Classical Heisenberg spins on the square lattice of alternating rows, with J₁, J₁′, J₁″, J₂ and J₃

The infinite square lattice of alternating rows consists of the integer points (x, y), of type A for even y and B for odd y, with metric R² = x² + y². Each site has a classical unit vector S in three dimensions, and H = Σ J Sᵢ·Sⱼ, counting each pair once, with couplings labelled by symmetry class.

class | R² | example | pairs per site
1 | 1 | (0,0) to (0,1), A–B | 1
1′ | 1 | (0,0) to (1,0), A–A | 1/2
1″ | 1 | (0,1) to (1,1), B–B | 1/2
2 | 2 | (0,0) to (1,1), A–B | 2
3 | 4 | (0,0) to (0,2), A–A, ends share 1 class-1 neighbour | 1/2

Bound the ground-state energy per site, E₀, for (J₁, J₁′, J₁″, J₂, J₃) = (−5, 3, −1, 3, 2), (5, 2, 2, 1, 3), (−5, −4, 2, −1, 1) and (20, 6, 2, −19, 13).

The Luttinger–Tisza method relaxes |S| = 1 on every site to ⟨|S|²⟩ = 1 on average. The energy is then a quadratic form in Fourier modes, so E₀ ≥ min λ(k), where λ is the lowest eigenvalue of Λ = ½ Σ J e^(ik·r), summed over the separations r from one sublattice to another. Here k·r = ux + vy, and the sublattices are those of (0,0) and (0,1). The nonzero upper entries are
Λ₁₁ = J₁′ cos u + J₃ cos 2v
Λ₁₂ = J₁ cos v + 2J₂ cos u cos v
Λ₂₂ = J₁″ cos u

Symmetric points of the zone, with some exact eigenvalues, are:
k₁ = (0°, 0°)
k₂ = (0°, 90°): J₁′ − J₃, J₁″
k₃ = (180°, 0°)
k₄ = (180°, 90°): −J₁′ − J₃, −J₁″

For (−5, 3, −1, 3, 2), in terms of each class's mean C = ⟨Sᵢ·Sⱼ⟩, the energy per site is E = −5C₁ + (3/2)C₁′ − (1/2)C₁″ + 6C₂ + C₃ ≥ −14. A squared sum of the spins a, b, c, … of a cluster is never negative, and averaging it over the cluster's symmetry images constrains these means. Brackets give the classes of its pairs.
On the right triangle a (0,0), b (1,1), c (0,2) [ab, bc in class 2; ac in 3], ⟨|a + 2b + c|²⟩ = 6 + 8C₂ + 2C₃, so L₁ = 3 + 4C₂ + C₃ ≥ 0.
On the right triangle a (0,0), b (0,1), c (1,1) [ab in 1; bc in 1″; ac in 2], ⟨|2a − b + c|²⟩ = 6 − 4C₁ − 2C₁″ + 4C₂, so L₂ = 3 − 2C₁ − C₁″ + 2C₂ ≥ 0. So E + 11 = L₁ + (1/2)L₂ + 4(1 − C₁) + (3/2)(1 + C₁′) + (1 + C₂) ≥ 0.
In floating point, λ = −1.1623, −1, −11.0454, −5 at the symmetric points. The least found is −11.0454, at k₃. That is weaker than the bound so far. The eigenvector at (180°, 0°) would need |S|² = (1.09, 0.91) on the sublattices.
Lyons and Kaplan fix ⟨|S|²⟩ on each type of site, so a shift of Λ’s diagonal that sums to zero costs unit spins nothing. Adding 1 on A and −1 on B lifts the least λ to −11, at k₃.
Collinear spins at azimuth k·r + φ on the site at r (one φ for each sublattice), with k = (180°, 0°), φ = (0°, 0°), all at polar angle 90° (as whenever none is given), have C = (1, −1, −1, −1, 1) and E = −11. So E₀ = −11. Relative to the size of the upper bound, the gaps were 27% (bonds) and 0 (squares).

For (5, 2, 2, 1, 3), E = 5C₁ + C₁′ + C₁″ + 2C₂ + (3/2)C₃ ≥ −21/2.
On (0,0), (0,1), (0,2) [ab, bc in 1; ac in 3], L₃ = ⟨|a + b + c|²⟩ = 3 + 4C₁ + 2C₃ ≥ 0.
On the square a (0,0), b (1,0), c (0,1), d (1,1) [ac, bd in 1; ab in 1′; cd in 1″; ad, bc in 2], ⟨|a + b + c + d|²⟩ = 4 + 4C₁ + 2C₁′ + 2C₁″ + 4C₂, so L₄ = 2 + 2C₁ + C₁′ + C₁″ + 2C₂ ≥ 0. So E + 17/4 = (3/4)L₃ + L₄ ≥ 0.
Here λ = −3.6589, −1, −3.8541, −5 at the symmetric points. The least found is −5, at k₄. That is weaker than the bound so far. The eigenvector at (180°, 90°) would need |S|² = (2, 0) on the sublattices.
Adding 3/4 on A and −3/4 on B lifts the least λ to −17/4, at k₃ and k₄.
Coplanar spins with k = (180°, 60°), φ = (0°, 180°) have C = (−1/2, −1, −1, 1/2, −1/2) and E = −17/4. So E₀ = −17/4. The gaps were 147% (bonds) and 0 (squares).

For (−5, −4, 2, −1, 1), E = −5C₁ − 2C₁′ + C₁″ − 2C₂ + (1/2)C₃ ≥ −21/2.
On the sites of L₃, ⟨|a − 2b + c|²⟩ = 6 − 8C₁ + 2C₃, so L₅ = 3 − 4C₁ + C₃ ≥ 0.
On the sites of L₂, ⟨|2a − b − c|²⟩ = 6 − 4C₁ + 2C₁″ − 4C₂, so L₆ = 3 − 2C₁ + C₁″ − 2C₂ ≥ 0. So E + 15/2 = (1/2)L₅ + L₆ + (1 − C₁) + 2(1 − C₁′) ≥ 0.
Here λ = −7.9330, −5, −3.1098, −2 at the symmetric points. The least found is −7.9330, at k₁. That is weaker than the bound so far. The eigenvector at (0°, 0°) would need |S|² = (1.34, 0.66) on the sublattices.
Adding 5/2 on A and −5/2 on B lifts the least λ to −15/2, at k₁.
Collinear spins with k = (0°, 0°), φ = (0°, 0°) have C = (1, 1, 1, 1, 1) and E = −15/2. So E₀ = −15/2. The gaps were 40% (bonds) and 0 (squares).

For (20, 6, 2, −19, 13), E = 20C₁ + 3C₁′ + C₁″ − 38C₂ + (13/2)C₃ ≥ −137/2.
On the sites of L₁, ⟨|a − 2b + c|²⟩ = 6 − 8C₂ + 2C₃, so L₇ = 3 − 4C₂ + C₃ ≥ 0. So E + 111/2 = (13/2)L₇ + 20(1 + C₁) + 3(1 + C₁′) + (1 + C₁″) + 12(1 − C₂) ≥ 0.
Here λ = −9.4060, −7, −55.6743, −19 at the symmetric points. The least found is −55.6743, at k₃. That is weaker than the bound so far. The eigenvector at (180°, 0°) would need |S|² = (0.92, 1.08) on the sublattices.
Adding −9/2 on A and 9/2 on B lifts the least λ to −111/2, at k₃.
Collinear spins with k = (180°, 0°), φ = (0°, 180°) have C = (−1, −1, −1, 1, 1) and E = −111/2. So E₀ = −111/2. The gaps were 23% (bonds) and 0 (squares).